Density-matrix conditions for the dication of [5]dendralene in the Hubbard model

The neutral parent is C₁₀H₁₂, with the SMILES C=CC(=C)C(=C)C(=C)C=C. Its 10 carbons, numbered in that order, have one π orbital each, and the nine bonds are 1–2–3–4, 5–6, 7–8, 9–10, 3–5, 5–7 and 7–9. The Hamiltonian is H = −t Σ hᵢⱼ + U Σ nᵢ↑nᵢ↓, where hᵢⱼ = Σσ (c†ᵢσ cⱼσ + h.c.) hops along a bond. Here t = 1 and U = 1, so energies are in units of t.

We bound E₀, the lowest energy of this finite lattice model with eight π electrons and any spin, by minimizing ⟨H⟩ under conditions that every two-electron density matrix obeys. The dual solutions are verified in interval arithmetic.

Bounds are rounded outwards (lower ones down, upper ones up). Gaps, gains and their percentages come from the printed numbers.

The Hückel levels are ±2.189, ±1.618, ±1, ±0.618 and ±0.457, so eight free electrons close a shell below a gap of 0.161. The best determinant found, which breaks spin symmetry with |n↑ − n↓| up to 0.42, gives E₀ ≤ −9.2300 and a Lanczos vector of spin 0 over 44,100 determinants gives E₀ ≤ −9.3967, a correlation energy of 0.1667.

Averaged over spin rotations and the symmetry (1↔10, 2↔9, 3↔7, 4↔8), the one- and two-electron density matrices have 1358 distinct entries, which fix ⟨H⟩ and are tied by ⟨Σnᵢ⟩ = 8 and ⟨c†c(Σnᵢ − 8)⟩ = 0. Condition D asks for ⟨A†A⟩ ≥ 0 for every combination A of products cc, which gives blocks of 55 singlet and 45 triplet pairs. Alone, it lets all 28 electron pairs take the ground state of two electrons with the one-body terms divided by 7. That energy is at least −0.5667 for a singlet and −0.5439 for a triplet, so E₀ ≥ 28×(−0.5667) = −15.8676. This puts 7.00 electrons in one orbital.

Q does the same for c†c†, and G for c†c less a constant, with 100 charge and 100 spin operators. T1 and T2 ask for ⟨A†A + AA†⟩ ≥ 0 with A made of ccc or of c†cc, in which three-electron terms cancel. Here their terms lie on at most two atoms or on one of the 11 connected triples. Symmetry splits the blocks further.

conditions | largest block | seconds | E₀ ≥ | gap/correlation energy
DQ | 31 | 3.5 | −9.835 | 263%
DG | 52 | 8.3 | −9.4577 | 37%
DQG | 52 | 9.9 | −9.4393 | 26%
DQG + T1 | 57 | 12 | −9.4339 | 22%
DQG + T2 terms within a bond | 52 | 9.9 | −9.4393 | 26%
DQG + T2 terms on any two atoms | 144 | 15 | −9.4340 | 22%
DQG + T1 + T2 | 177 | 24 | −9.4233 | 16%

The optima found violate the missing conditions by these lowest eigenvalues, for A with a unit vector of coefficients over distinct products of spin orbitals.

optimum | Q (singlet, triplet) | G (charge, spin) | T1 (spin ½, 3/2) | T2 (spin ½, 3/2)
D | −2.9, −2.9 | −6.4, −21 | −2.6, −2.1 | −14, −13
DQ | imposed | −0.095, −0.13 | −0.028, −0.012 | −0.14, −0.11
DG | −0.078, −0.0052 | imposed | −0.024, ≥ 0 | −0.028, −0.0019
DQG | imposed | imposed | −0.0021, ≥ 0 | −0.0033, −0.0016
DQG + T1 | imposed | imposed | imposed | −0.0022, −0.0017

A most violated T2 operator at the DQG optimum has 12%, 72% and 16% of its weight on one, two and three atoms. Of the 0.0160 that T1 and T2 gain together, T1 alone brings 34% and T2 within bonds 0%. Taking one block out of DQG lowers its unrounded bound by 0.118 for G's spin block, 0.040 for D's singlets, 0.018 for Q's singlets, 0.012 for G's charge block and 0.004 for D's triplets, and by under 0.001 for Q's triplets. Some of the uncertified optimal moments compare with the symmetry-averaged trial state's as follows.

moment | DQ | DQG | all five | trial state
⟨n₁⟩ | 0.818 | 0.811 | 0.812 | 0.818
⟨n₂⟩ | 0.909 | 0.912 | 0.914 | 0.920
⟨n₃⟩ | 0.862 | 0.860 | 0.860 | 0.861
⟨n₄⟩ | 0.661 | 0.663 | 0.663 | 0.658
⟨n₅⟩ | 0.866 | 0.882 | 0.881 | 0.881
⟨n₁↑n₁↓⟩ | 0.061 | 0.105 | 0.110 | 0.116
⟨n₂↑n₂↓⟩ | 0.101 | 0.167 | 0.172 | 0.177
⟨n₃↑n₃↓⟩ | 0.081 | 0.153 | 0.158 | 0.162
⟨n₄↑n₄↓⟩ | 0.019 | 0.044 | 0.048 | 0.053
⟨n₅↑n₅↓⟩ | 0.090 | 0.160 | 0.164 | 0.170
⟨h₁₂⟩ | 1.552 | 1.552 | 1.561 | 1.578
⟨h₂₃⟩ | 0.935 | 0.970 | 0.966 | 0.959
⟨h₃₄⟩ | 1.238 | 1.236 | 1.239 | 1.243
⟨h₃₅⟩ | 0.860 | 0.882 | 0.889 | 0.887
⟨h₅₆⟩ | 1.294 | 1.311 | 1.308 | 1.308
⟨S₁·S₂⟩ | −0.465 | −0.291 | −0.291 | −0.294
⟨S₂·S₃⟩ | −0.179 | −0.109 | −0.103 | −0.099
⟨S₃·S₄⟩ | −0.300 | −0.174 | −0.171 | −0.166
⟨S₃·S₅⟩ | −0.142 | −0.088 | −0.086 | −0.083
natural occupation 3 | 1.972 | 1.962 | 1.962 | 1.968
natural occupation 4 | 1.786 | 1.692 | 1.734 | 1.796
natural occupation 5 | 0.161 | 0.286 | 0.251 | 0.197
natural occupation 6 | 0.028 | 0.025 | 0.023 | 0.020

As U varies, the first three rungs give these lower bounds.

U | best determinant | trial spin | E₀ ≤ | DQ | DG | DQG | last gap/correlation energy
−4 | −19.779 | 0 | −20.892 | −113.010 | −21.255 | −21.210 | 29%
1 | −9.2300 | 0 | −9.3967 | −9.835 | −9.4577 | −9.4393 | 26%
2 | −7.805 | 0 | −8.322 | −9.374 | −8.551 | −8.491 | 33%
4 | −5.732 | 1 | −6.929 | −8.935 | −7.529 | −7.384 | 38%
8 | −4.224 | 1 | −5.633 | −8.603 | −6.766 | −6.496 | 61%
16 | −3.820 | 1 | −4.774 | −8.397 | −6.359 | −5.987 | 127%